³⁶Cl in the d3/2–f7/2 shell model with a quadrupole force

³⁶Cl is modelled as one proton and three neutrons outside an inert ³²S core, in the finite basis of the orbits 0d3/2 and 0f7/2 at ε = 0 and 2.9 MeV. They interact only through the force −0.07 MeV·(r₁r₂/b²)² P₂(cos θ₁₂) between distinct nucleons, for oscillator orbitals of length b. Bound the ground-state energy E, the lowest of 276 levels.

After allowing for any numerical error, bounds are rounded outwards (lower ones down, upper ones up). Gaps come from the printed numbers.

Diagonal elements of the interaction V, in MeV:
d3/2–d3/2, J = 0…3: −0.172, −0.034, 0.103, −0.034
d3/2–f7/2, J = 2…5: −0.158, 0.052, 0.137, −0.073 (T = 0) and −0.158, 0.052, 0.137, −0.073 (T = 1)
f7/2–f7/2, J = 0…7: −0.338, −0.273, −0.158, −0.016, 0.113, 0.177, 0.113, −0.158
Between J = 0 pairs in d3/2, f7/2, V ≈ [−0.172, 0; 0, −0.338].

Average over all determinants of protons (d3/2)¹, neutrons (d3/2)³. Pair counts times means of the unrounded V, isospin 0 then 1, are 1.875·(−0.034) + 4.125·0.057 for d3/2–d3/2. With Σε = 0, this centroid gives E ≤ 0.18.

H is the sum over 6 pairs of V + (ε₁ + ε₂)/3, whose lowest eigenvalues, with their (J, T), are at least −0.172 (0⁺, 1), −0.035 (1⁺, 0), −0.035 (3⁺, 0) and 0.102 (2⁺, 1). So E ≥ 6·(−0.172) ≥ −1.04. By Yang's bound one pair state holds at most 4·22/(2·24) = 11/6 pairs, so filling the multiplets gives E ≥ (11/2)·(−0.172) + (1/2)·(−0.035) ≥ −0.97.

Minimizing ⟨H⟩ over two-body density matrices that obey necessary conditions gives a lower bound. Coupled to good angular momentum, the matrix has 24 entries, with ⟨T²⟩ ≥ 2. D, Q and G require ⟨O†O⟩ ≥ 0 for O = aa, a†a† and a†a, and T1 and T2 require ⟨O†O + OO†⟩ ≥ 0 for a†a†a† and a†a†a, in blocks labelled by the rank, parity and isospin of O. Where a row's optimum clearly violates a block not yet imposed, one is named. The last row gives up isospin averaging, to fix exactly Z = 1 valence proton.
conditions | blocks, largest size | E ≥ | gap | violated eigenvalue | time
D | 16, 2 | −1.0291 | 325% | G(1⁺, 0): −1.0 | 20 ms
DQ | 32, 2 | −1.0291 | 325% | G(1⁺, 0): −1.0 | 30 ms
DG | 40, 2 | −0.2059 | 81% | – | 30 ms
DQG | 56, 2 | −0.2059 | 81% | – | 30 ms
+T1 | 89, 7 | −0.2059 | 81% | – | 60 ms
+T2 | 128, 20 | −0.2059 | 81% | – | 0.1 s
+sharp Z | 142, 40 | 0.0685 | 0.059% | – | 0.5 s
From above, Hartree–Fock (70 ms) gives 0.1373 and diagonalization in the better parity sector (138 states, 20 ms) gives 0.0687. So 0.0685 ≤ E ≤ 0.0687 MeV, with the lower bound from the +sharp Z row, whose own certificate isn't printed. Gaps to that upper bound are shares of 0.338 MeV, the depth of V's lowest eigenvalue.

In the trial state, the DQG certificate's squares make up its gap of 0.2746 MeV (G 100%). Of its 24 G blocks, these matter most. Listed, from unrounded values, are the lowest eigenvalue at the DQ optimum, the MeV lost if the block is dropped, and its squares' value in the trial state.
block | eigenvalue | loss | value
(1⁺, 0) | −1.00 | 0.21 | 0.08
(3⁺, 0) | −1.00 | 0.21 | 0.19

The orbits' occupations (uncertified), and the number of pairs in the fullest J = 0 isotriplet, with I the total spin:
optimum | d3/2 | f7/2 | pairs | ⟨I²⟩
DQ | 4.00 | <0.001 | 6.00 | −30.0
DQG | 4.00 | <0.001 | 2.00 | 0.0
+T1 | 4.00 | <0.001 | 2.00 | 0.0
+T2 | 4.00 | <0.001 | 2.00 | 0.0
Hartree–Fock | 4.00 | 0 | 0.75 | 7.8
diagonalization | 4.00 | 0 | 1.00 | 6.0

Neighbouring nuclei, with the same H, have these two lower bounds and upper bound:
nucleus | DQG | +T2, proton number fixed exactly | E ≤
³⁴Cl | −0.18 | −0.18 | −0.17
³⁵Cl | −0.35 | −0.25 | −0.24
³⁶Cl | −0.21 | 0.06 | 0.07
³⁷Cl | 0.17 | 0.34 | 0.35
³⁸Cl | 2.42 | 3.08 | 3.09
Removing a neutron from ³⁶Cl changes E by −0.32 to −0.30 MeV. E(³⁵Cl) + E(³⁷Cl) − 2E(³⁶Cl) is between −0.05 and −0.01, so ³⁶Cl lies above its neighbours' mean.